Sum-rule bounds on the polarizability of H₂AlSH

H₂AlSH has a symmetric H₂Al–S unit in the yz plane, with z pointing from Al to S, and H′ turned about z by τ from the +y side. It has Al–H = 1.58 Å, Al–S = 2.20 Å, S–H′ = 1.35 Å, ∠HAlS = 118°, ∠AlSH′ = 95° and τ = 0°. Ĥ is the Coulomb Hamiltonian of 8 electrons (24 more are frozen) in 8 orbitals: 11a′² 12a′² 13a′² 3a″² of Hartree–Fock (RHF) in aug-cc-pVDZ, and the 4 virtual combinations spanning their coupled response to an electric field along z. Its rounded integrals define a finite-basis problem, not the continuum one. Energies are in Eh, with totals counted from E(RHF) = −641.232 Eh. The Fock levels are 11a′ −0.531 (46% on S), 12a′ −0.443 (62% on H), 13a′ −0.423 (62% on S), 3a″ −0.385 (94% on S), v₁ 0.111, v₂ 0.142, v₃ 0.198 and v₄ 0.302. Percentages are uncertified weights of orbitals on sets of like atoms and, below, of vectors in excitations i → a of the RHF determinant (only the largest are listed).

ψ is the lowest of 924 ¹A′ states (in Cs). An excited state n, at ω above it, has strength s = |⟨n|Z|ψ⟩|², where Z sums the electrons' coordinates. Bound α_zz = 2Σs/ω in atomic units, from the sums m_k = Σsωᵏ, which are expectation values in ψ, and a sharp floor under ω. Bounds are rounded outwards. Widths are taken from the printed bounds; other table entries, intermediate steps and diagnostics use unrounded values.

Z takes ψ into 923 excited ¹A′ states, as 37% 13a′ → v₂, 20% 3a″ → v₁ and 14% 12a′ → v₃. The lowest (88% 3a″ → v₁) has ω ≥ Δ = 0.280. Both ψ and Δ come from an untimed diagonalization, and are then verified. The sums are m₀ = 10.4575, m₁ = 4.07588, m₂ = 1.63586 and m₃ = 0.690657. Putting every ω at Δ gives Unsöld's α_zz ≤ 2m₀/Δ = 20.915/0.280 ≈ 74.7. The mean is a₁ = m₁/m₀ = 0.38976, so by convexity α_zz ≥ 20.915/0.38976 ≈ 53.6. With the variance b₁² = m₂/m₀ − a₁² ≈ 0.00452, the worst case is a 2×2 matrix with elements a₁, b₁ and a* that has one level at Δ. That needs a* = 0.280 + 0.00452/(0.38976 − 0.280) ≈ 0.3212, so α_zz ≤ 20.915/(0.38976 − 0.00452/0.3212) ≈ 55.7. From m₃ the true element is a₂ ≈ 0.7330, and 20.915/(0.38976 − 0.00452/0.7330) ≈ 54.52 is a lower bound again. In general the sums through m_2k fix k Lanczos steps, and α_zz = 2m₀/(a₁ − b₁²/(a₂ − b₂²/…)). As the derivatives of 1/ω alternate in sign, this is too low when cut off after a_k (Gauss), and too high when closed by the a* that puts a pole at Δ (Radau):
k | a_k | b_k | a* | α_zz ≥ | ≤ | width/middle
1 | 0.3898 | 0.06723 | 0.3212 | 53.6 | 55.7 | 3.8%
2 | 0.7330 | 0.3978 | 0.6642 | 54.52 | 54.96 | 0.80%
3 | 1.104 | 0.4065 | 0.6558 | 54.738 | 54.824 | 0.16%
4 | 1.243 | 0.5853 | 0.8636 | 54.776 | 54.800 | 0.044%
5 | 1.395 | 0.6360 | 1.041 | 54.7879 | 54.7945 | 0.012%

The 5 steps take 5 ms. At k = 2, Gauss puts the rounded strengths 10.10 at 0.377 and 0.36 at 0.746, and Radau 1.60 at 0.280, 8.80 at 0.406 and 0.05 at 1.101. The uncertified spectrum's main lines are 1.98 at 0.354 (57% 13a′ → v₂), 4.41 at 0.371 (57% 12a′ → v₂) and 1.50 at 0.413 (89% 13a′ → v₃). Radau's pole at Δ gives 21% of its bound, and the real level 7.1% of α_zz. The upper side has 37% of the unrounded slack. The oscillator strengths sum to 2m₁ = 8.15, against 8 active electrons.

For comparison, coupled Hartree–Fock with all electrons and all of aug-cc-pVDZ gives α_zz = 57.6 (uncertified). At a frequency ν < 0.280, 2/ω becomes 1/(ω − ν) + 1/(ω + ν). At k = 5, the ν² coefficient of α_zz lies in [395.0, 396.3], and α_zz(ν) in:
ν | k = 1 | k = 2 | k = 5
0.084 | [56.2, 59.1] | [57.33, 58.03] | [57.734, 57.753]
0.17 | [66.2, 74.1] | [68.2, 70.9] | [69.48, 69.68]
0.25 | [91.1, 153.7] | [96.6, 126.6] | [103.8, 110.5]